Delsarte–Yudin and Cohn–Woo three-point bounds for 39 particles on the sphere S⁵ with the long-range repulsion −r^(3/2)

N = 39 classical particles lie on the unit sphere in ℝ⁶, and r is the chord between two. The energy E sums −r^(3/2) over all 741 pairs, and E₀ is its minimum.

Bounds are rounded outwards (lower ones down, upper ones up). The percentages that pairs and triples leave or close come from the printed bounds, and shares of the slack are rounded so that they add up.

With t = x·y = 1 − r²/2, a pair has f(t) = −(2 − 2t)^(3/4). The zonal polynomials of S⁵ are P₁ = t, P₂ = (6t² − 1)/5, P₃ = (8t³ − 3t)/5, P₄ = (80t⁴ − 48t² + 3)/35, P₅ = (24t⁵ − 20t³ + 3t)/7, … By the addition theorem, each structure factor S_k = 1 + (2/39) Σ_pairs P_k(t) is a sum of squares. For h = Σ c_k P_k,
E = 760.5 c₀ − 19.5 h(1) + Σ_pairs (f − h) + 19.5 Σ_(k≥1) c_k S_k,
so E₀ ≥ 760.5 c₀ − 19.5 h(1) if h ≤ f and c₁, c₂, … ≥ 0.

Where should h touch f? The uniform moments are ⟨t^j⟩ = 0, 1/6, 0, 1/16, 0, … If S₁ to S_m vanished, a particle's 38 partners would have Σ t^j = 39⟨t^j⟩ − 1 = −1, 11/2, −1, 23/16, −1, … up to j = m. Rule m, the Gauss or Radau quadrature for these sums, puts w partners at each root t of a polynomial. As f's derivatives are nonnegative, its Hermite interpolant there is an h ≤ f. Each has c_k ≥ 0, and proves E₀ ≥ 19.5 Σ w f. The last column is the rule's own 1 + Σ w P_(m+1)(t), which no real configuration can make negative. All entries are calculated from the unrounded t and w.
m | polynomial | t (w) | f(t) | lower bound | S_(m+1)
1 | 38t + 1 | −1/38 (38) | −1.715 | −1270.8 | −6.6
2 | (t + 1)(74t − 9) | −1 (5.01), 0.122 (32.99) | −2.828, −1.526 | −1258.02 | −6.3
3 | 64t² + 10t − 9 | −0.461 (16.43), 0.305 (21.57) | −2.235, −1.280 | −1254.594 | −1.2
4 | (t + 1)(72t² + 2t − 9) | −1 (0.85), −0.368 (18.05), 0.340 (19.09) | −2.828, −2.127, −1.232 | −1254.3678 | 0.39
At m = 5, 32t³ + 40t² − 2t − 5 has a root outside (−1, 1). Rule 4 has S₆ = 3.8, S₇ = −0.059, S₈ = 0.70, S₉ = 0.25, S₁₀ = 2.2. Imposing S_k ≥ 0 up to k = 18 gives −1254.3672.

For an explicit h of degree 4, round the nodes to −1, −0.4, −0.4, 0.3, 0.3 (doubled where h is tangent). Calculated unrounded and shown to 7 decimals, f's divided differences are
order 0: −2.8284271, −2.1645545, −2.1645545, −1.2870518, −1.2870518
order 1: 1.1064544, 1.1595828, 1.2535753, 1.3789841
order 2: 0.0885473, 0.134275, 0.1791554
order 3: 0.0351752, 0.0641149
order 4: 0.0222613
h = −2.8284271 + 1.1064544(t + 1) + 0.0885473(t + 1)(t + 0.4) + 0.0351752(t + 1)(t + 0.4)² + 0.0222613(t + 1)(t + 0.4)²(t − 0.3)
= −1.6819943 + 1.2613393t + 0.1612124t² + 0.0685671t³ + 0.0222613t⁴
= −1.6537343 + 1.287052 P₁ + 0.1454743 P₂ + 0.0428545 P₃ + 0.0097393 P₄.
Here f − h = (t + 1)(t + 0.4)²(t − 0.3)² f⁽⁵⁾(ξ)/120 ≥ 0, h(1) = −0.1686142 and E₀ ≥ −1254.377.

Could real particles follow rule 4? Call its shells A, B, C. The polynomials ℓ_a = Σ ℓ_ak P_k that are 1 on shell a and 0 on the others are 0.0492 + 0.0328 P₁ + 0.9836 P₂, 0.3873 − 1.4752 P₁ − 1.8625 P₂, 0.5636 + 1.4424 P₁ + 0.8788 P₂. Sums of their products would be uniform averages, so a pair in shell c, at t, would carry 39 Σ ℓ_ak ℓ_bk P_k(t)/n_k − ℓ_a(1)δ_bc − ℓ_b(1)δ_ac triangles with the other sides a and b, where n_k = 1, 6, 20 counts harmonics. The table uses the unrounded t and ℓ, and takes each triangle on one of its sides.
ab on c | Gram determinant | count
AA on A | −4 | −0.157
AB on A | −1.871 | 0.435
AC on A | −0.436 | −0.426
BB on A | −0.541 | −1.533
BC on A | −0.001 | 19.151
CC on A | −0.462 | 0.369
BB on B | 0.495 | 6.293
BC on B | 0.706 | 10.833
CC on B | 0.549 | 7.357
CC on C | 0.732 | 11.122
The count is negative for AA on A, AC on A and BB on A. The count is positive, although a negative determinant forbids the triangle, for AB on A, BC on A and CC on A.

For three distinct particles x, y, z let u = x·y, v = x·z, p = y·z − uv and q = (1 − u²)(1 − v²). The zonal polynomials of the azimuths about x become Q₀ = 1, Q₁ = p, Q₂ = (5p² − q)/4, Q₃ = (7p³ − 3pq)/4, Q₄ = (21p⁴ − 14p²q + q²)/8, Q₅ = (33p⁵ − 30p³q + 5pq²)/8, … Averaged over triples, M_k[i, j] = 37⟨u^i v^j Q_k⟩ + ⟨u^(i+j) (1 − u²)^k⟩ is positive semidefinite, by the same addition theorem, and the Gram determinant requires q ≥ p². A semidefinite program adds this up to total degree D, and interval arithmetic verifies its bound.
D | moments | nearest shells t (w) with w > 0.06, uncertified | lower bound | seconds
8 | 40 | −1 (0.3), −0.93 (0.7), −0.36 (18), 0.17 (0.2), 0.34 (18.8) | −1254.3611 | 0.2
10 | 66 | …, −0.77 (0.5), −0.36 (17), −0.16 (1), 0.34 (18.4), 0.46 (0.3) | −1254.3529 | 0.4
12 | 101 | …, −0.7 (0.7), −0.41 (4.4), −0.34 (13.2), 0.15 (0.7), 0.35 (18.3) | −1254.3497 | 0.8
14 | 146 | …, −0.64 (0.9), −0.35 (17), −0.13 (0.4), 0.25 (1.9), 0.35 (16.9) | −1254.3472 | 3.1
16 | 203 | …, −0.38 (9.5), −0.31 (7.5), 0.1 (1.1), 0.35 (17), 0.4 (1) | −1254.3413 | 8.8
At D = 16 the partners aren't all resolved into sharp shells. Each t is a group's mean, and the rms spread about the means is 0.02.

The best of 1000 numerical descents has, numerically, 9 kinds of site, with t from −0.999 to 0.517. Its verified energy gives −1254.3413 ≤ E₀ ≤ −1254.2984. Random positions average −1224.37, so the correlation energy (the amount that the upper bound saves) is 29.93. Pairs alone leave 0.23% of the correlation energy. Triples close 8.9% of that at D = 8, 20.8% at D = 10, 25.4% at D = 12, 29.1% at D = 14 and 37.6% at D = 16, leaving 0.14%.

At D = 12 the gain over pairs (uncertified) falls to 23% without M₁, 39% without M₂ and 19% without M₃. It stays above 95% without any one of q ≥ p², M₀, M₄ and M₅. These tests don't cover the other constraints. At D = 16, S₁ to S₈ are 0, 0, 0, 0.050, 0.51, 3.4, 0.20, 0.75 in the relaxed optimum (where 0 means under 10⁻⁴) and 1.3×10⁻⁸, 9.6×10⁻⁵, 0.010, 0.10, 0.66, 3.0, 0.41, 0.72 in the trial. On the trial, the certificate's slack comes from penalized triangles (33%), M₂ (19%), M₃ (18%), M₁ (11%), M₇ (9%), M₀ (6%) and smaller terms (4%).